A lower bound worked in full for HAlSH with its H1–Al–S–H2 dihedral at 60°, (3e, 3o)

The model geometry is planar Cs, with these bond lengths in Å: Al–S 2.20; Al–H1 1.61; S–H2 1.35. Angles: H1–Al–S 117°, H2–S–Al 94°. Dihedral: H1–Al–S–H2 0°. From there the two halves turn rigidly about Al–S, until the dihedral H1–Al–S–H2 is 60°. H is the Coulomb Hamiltonian of 3 electrons in the 3 natural orbitals of a doublet CASSCF/def2-SVP solution, with 14 inner orbitals kept full.

Orbitals (main atomic weights; outer means beyond the valence shells):
1: σ(Al–S); S 3p 73%, S 3s 14%
2: on Al; Al 3p 53%, Al 3s 35%
3: partly outer

With E_pq = Σ_σ a†_pσ a_qσ, and leaving out the constant energy of the nuclei and inner orbitals, H = Σ h_pq E_pq + ½ Σ (pq|rs)(E_pq E_rs − δ_qr E_ps). The integrals below, rounded to whole millihartrees (mEh), define this finite model, whose lower bounds say nothing about the continuum. Those not related to them by permutation symmetry are zero.
h₁₁ = −1109, h₂₂ = −707, h₃₃ = −534, h₁₂ = 11, h₁₃ = 36, h₂₃ = −45
(11|11) = 450, (22|22) = 360, (33|33) = 451, (11|22) = 206, (11|33) = 437, (22|33) = 222
(12|12) = 14, (13|13) = 103, (23|23) = 10
(11|12) = −36, (11|13) = −68, (11|23) = 34, (12|13) = 20, (12|22) = 27, (12|23) = −5, (12|33) = −31, (13|22) = 31, (13|23) = −15, (13|33) = −56, (22|23) = −14, (23|33) = 33

Enclose its lowest doublet energy E by a trial state and a certificate short enough to check.

Energy bounds are rounded outwards (lower ones down, upper ones up), and floors on eigenvalues and the certificate's constant are rounded down. Gaps come from the printed energies.

The determinant Φ with occupations |210⟩ has E₀ = 2h₁₁ + h₂₂ + (11|11) + 2(11|22) − (12|12) = −2077. These orthogonal functions have its spin:
E₃₁²Φ/2, with coupling to Φ (13|13) = 103, lies −2h₁₁ + 2h₃₃ − (11|11) + (33|33) − 2(11|22) + 2(22|33) + (12|12) − (23|23) = 1187 above it
E₂₁E₃₁Φ, with coupling to Φ (12|13) = 20, lies −2h₁₁ + h₂₂ + h₃₃ − (11|11) + (22|22) − 2(11|22) + 2(22|33) + (12|12) − (23|23) = 923 above it
E₃₁E₃₂Φ, with coupling to Φ (13|23) = −15
On Φ and these, H − E₀ has the lower triangle [0; 103, 1187; 20, −26, 923; −15, 36, 5, 1122]. The coefficients 1, −0.09, −0.02, 0.02 give E ≤ −2077 − 9.7345/1.0089 ≤ −2086.64. Full CI, which is numerically exact, gives E ≤ −2086.767, so the correlation energy E₀ − E is 9.767 mEh.

On 3 electrons, H is a sum over pairs of K = (h + h′)/2 + v, where h and h′ act on the pair's two electrons and v is their repulsion. A doublet has on average 1.5 singlet and 1.5 triplet pairs. Each costs at least K's lowest eigenvalue for its spin (the D condition). The normalized pair 11 has 2×(−1109)/2 + 450 = −659.0, and 12 has (−1109 − 707)/2 + 206 ± 14. Here are K's blocks, as rounded lower triangles, each with a floor on its eigenvalues that was proved by exact elimination.
Singlet 11, 12, 13, 22, 23, 33: [−659.0; −43.1, −688.0; −70.7, 31.5, −281.5; 14.0, 46.0, −7.1, −347.0; 28.3, 44.0, −40.5, −51.6, −388.5; 103.0, −21.2, −53.7, 10.0, 14.8, −83.0] ≥ −736.9
Triplet 12, 13, 23: [−716.0; −8.5, −487.5; −54.0, −10.5, −408.5] ≥ −725.7
So E ≥ −1.5×736.9 − 1.5×725.7 = −2193.9, a gap of 1097% of the correlation energy.

Holes give the Q condition. The full shell has the Fock elements F₁₁ = −1109 + 450 + 2×206 − 14 + 2×437 − 103 = 510, F₂₂ = −707 + 360 + 2×206 − 14 + 2×222 − 10 = 485, F₃₃ = −534 + 451 + 2×437 − 103 + 2×222 − 10 = 1122, F₁₂ = −45, F₁₃ = −21 and F₂₃ = 22, and the energy tr(h + F) = −233. Its 3 holes have −F for h and the same repulsion, and form 1.5 singlet and 1.5 triplet pairs.
Singlet 11, 12, 13, 22, 23, 33: [−60.0; −19.1, −277.5; −81.3, 43.0, −276.0; 14.0, 70.0, −7.1, −125.0; 28.3, 36.5, −23.5, −35.4, −571.5; 103.0, −21.2, −64.3, 10.0, 31.1, −671.0] ≥ −700.2
Triplet 12, 13, 23: [−305.5; 3.0, −482.0; −46.5, 6.5, −591.5] ≥ −599.3
So E ≥ −233 − 1.5×700.2 − 1.5×599.3 ≥ −2182.3, a gap of 978%.

Subtracting squares first does better. Let γ_pq = ⟨E_pq⟩ and Γ_pq,rs = Σ_στ ⟨a†_pσ a†_qτ a_sτ a_rσ⟩ = Γ_qp,sr = Γ_rs,pq in a real state, so that ⟨H⟩ = Σ h_pq γ_pq + ½ Σ (pr|qs) Γ_pq,rs. ‖B‖² is ⟨B†B⟩ summed over any spin components, P†_pq = a†_p↑a†_q↓ + a†_q↑a†_p↓ (one term if p = q), and σ_pq = a†_p σ a_q with Pauli's matrices.
s₁ = ‖P†₁₁ − 0.15P†₁₂ + 0.09P†₃₃ + 0.03P†₂₃‖² = 1.0549 − 1.0225γ₁₁ − 0.0234γ₂₂ − 0.009γ₃₃ + 0.3γ₁₂ + 0.009γ₁₃ − 0.0054γ₂₃ + 0.5Γ₁₁,₁₁ + 0.0225Γ₁₂,₁₂ + 0.0225Γ₁₂,₂₁ + 0.0009Γ₂₃,₂₃ + 0.0009Γ₂₃,₃₂ + 0.00405Γ₃₃,₃₃ − 0.3Γ₁₁,₁₂ + 0.06Γ₁₁,₂₃ + 0.09Γ₁₁,₃₃ − 0.009Γ₁₂,₂₃ − 0.009Γ₁₂,₃₂ − 0.027Γ₁₂,₃₃ + 0.0054Γ₂₃,₃₃
s₂ = ‖σ₁₁ + 0.47σ₁₃ − 0.23σ₁₂ − 0.04σ₃₁‖² = 3.0048γ₁₁ + 0.1587γ₂₂ + 0.6627γ₃₃ − 1.38γ₁₂ + 2.82γ₁₃ − 0.6486γ₂₃ − 3Γ₁₁,₁₁ − 0.1058Γ₁₂,₁₂ − 0.0529Γ₁₂,₂₁ − 0.445Γ₁₃,₁₃ − 0.2225Γ₁₃,₃₁ + 1.38Γ₁₁,₁₂ − 2.58Γ₁₁,₁₃ − 0.0552Γ₁₁,₂₃ + 0.1128Γ₁₁,₃₃ + 0.4324Γ₁₂,₁₃ + 0.2162Γ₁₂,₃₁
s₃ = ‖P†₂₂ + 0.19P†₁₁‖² = 1.0361 − 0.0361γ₁₁ − γ₂₂ + 0.01805Γ₁₁,₁₁ + 0.5Γ₂₂,₂₂ + 0.19Γ₁₁,₂₂
s₄ = ‖P†₁₃ + 0.27P†₁₂‖² = 2.1458 − 1.0729γ₁₁ − 0.0729γ₂₂ − γ₃₃ − 0.54γ₂₃ + 0.0729Γ₁₂,₁₂ + 0.0729Γ₁₂,₂₁ + Γ₁₃,₁₃ + Γ₁₃,₃₁ + 0.54Γ₁₂,₁₃ + 0.54Γ₁₂,₃₁

In ⟨H⟩ − 743.3s₁ − 74.6s₂ − 45.1s₃ − 8.3s₄, these coefficients change:
constant: −1.0549×743.3 − 1.0361×45.1 − 2.1458×8.3 ≥ −848.65
γ₁₁: −1109 + 1.0225×743.3 − 3.0048×74.6 + 0.0361×45.1 + 1.0729×8.3 ≈ −562.6
γ₂₂: −707 + 0.0234×743.3 − 0.1587×74.6 + 45.1 + 0.0729×8.3 ≈ −655.74
γ₃₃: −534 + 0.009×743.3 − 0.6627×74.6 + 8.3 ≈ −568.45
γ₁₂: 22 − 0.3×743.3 + 1.38×74.6 ≈ −98.04
γ₁₃: 72 − 0.009×743.3 − 2.82×74.6 ≈ −145.06
γ₂₃: −90 + 0.0054×743.3 + 0.6486×74.6 + 0.54×8.3 ≈ −33.12
Γ₁₁,₁₁: 225 − 0.5×743.3 + 3×74.6 − 0.01805×45.1 ≈ 76.34
Γ₁₂,₁₂: 206 − 0.0225×743.3 + 0.1058×74.6 − 0.0729×8.3 ≈ 196.56
Γ₁₂,₂₁: 14 − 0.0225×743.3 + 0.0529×74.6 − 0.0729×8.3 ≈ 0.62
Γ₁₃,₁₃: 437 + 0.445×74.6 − 8.3 ≈ 461.9
Γ₁₃,₃₁: 103 + 0.2225×74.6 − 8.3 ≈ 111.3
Γ₂₂,₂₂: 180 − 0.5×45.1 = 157.45
Γ₂₃,₂₃: 222 − 0.0009×743.3 ≈ 221.33
Γ₂₃,₃₂: 10 − 0.0009×743.3 ≈ 9.33
Γ₃₃,₃₃: 225.5 − 0.00405×743.3 ≈ 222.49
Γ₁₁,₁₂: −72 + 0.3×743.3 − 1.38×74.6 ≈ 48.04
Γ₁₁,₁₃: −136 + 2.58×74.6 ≈ 56.47
Γ₁₁,₂₂: 14 − 0.19×45.1 ≈ 5.43
Γ₁₁,₂₃: 40 − 0.06×743.3 + 0.0552×74.6 ≈ −0.48
Γ₁₁,₃₃: 103 − 0.09×743.3 − 0.1128×74.6 ≈ 27.69
Γ₁₂,₁₃: 68 − 0.4324×74.6 − 0.54×8.3 ≈ 31.26
Γ₁₂,₂₃: −10 + 0.009×743.3 ≈ −3.31
Γ₁₂,₃₁: 40 − 0.2162×74.6 − 0.54×8.3 ≈ 19.39
Γ₁₂,₃₂: 62 + 0.009×743.3 ≈ 68.69
Γ₁₂,₃₃: −30 + 0.027×743.3 ≈ −9.93
Γ₂₃,₃₃: 66 − 0.0054×743.3 ≈ 61.99
Sharing each, unrounded, among its equal moments gives new integrals, and a new K.
Singlet 11, 12, 13, 22, 23, 33: [−409.93; −0.69, −411.99; −11.36, 17.05, 7.67; 5.43, 3.52, −7.07, −340.84; −0.34, −3.58, −70.51, −31.51, −381.43; 27.69, −7.02, −130.48, 10.00, 32.12, −123.47] ≥ −413.19
Triplet 12, 13, 23: [−413.22; −2.34, −214.93; 0.27, −40.51, −400.09] ≥ −413.27
So E ≥ −848.65 − 1.5×413.19 − 1.5×413.27 = −2088.34, a gap of 16%, and with the short trial state −2088.34 ≤ E ≤ −2086.64.

What each square buys, with the weights optimized afresh each time:
square | E ≥ with those up to it | E ≥ with all but it
s₁ | −2166.4 | −2179.2
s₂ | −2093.8 | −2160.1
s₃ | −2088.5 | −2093.8
s₄ | −2088.4 | −2088.5

A semidefinite program over all squares of aa, a†a† and a†a (DQG) certifies −2086.777 (a gap of 0.10%, in 0.02 s). Adding T1 and T2′, the sums of two squares of cubic operators whose three-electron terms cancel, gives −2086.768 (exact but for rounding).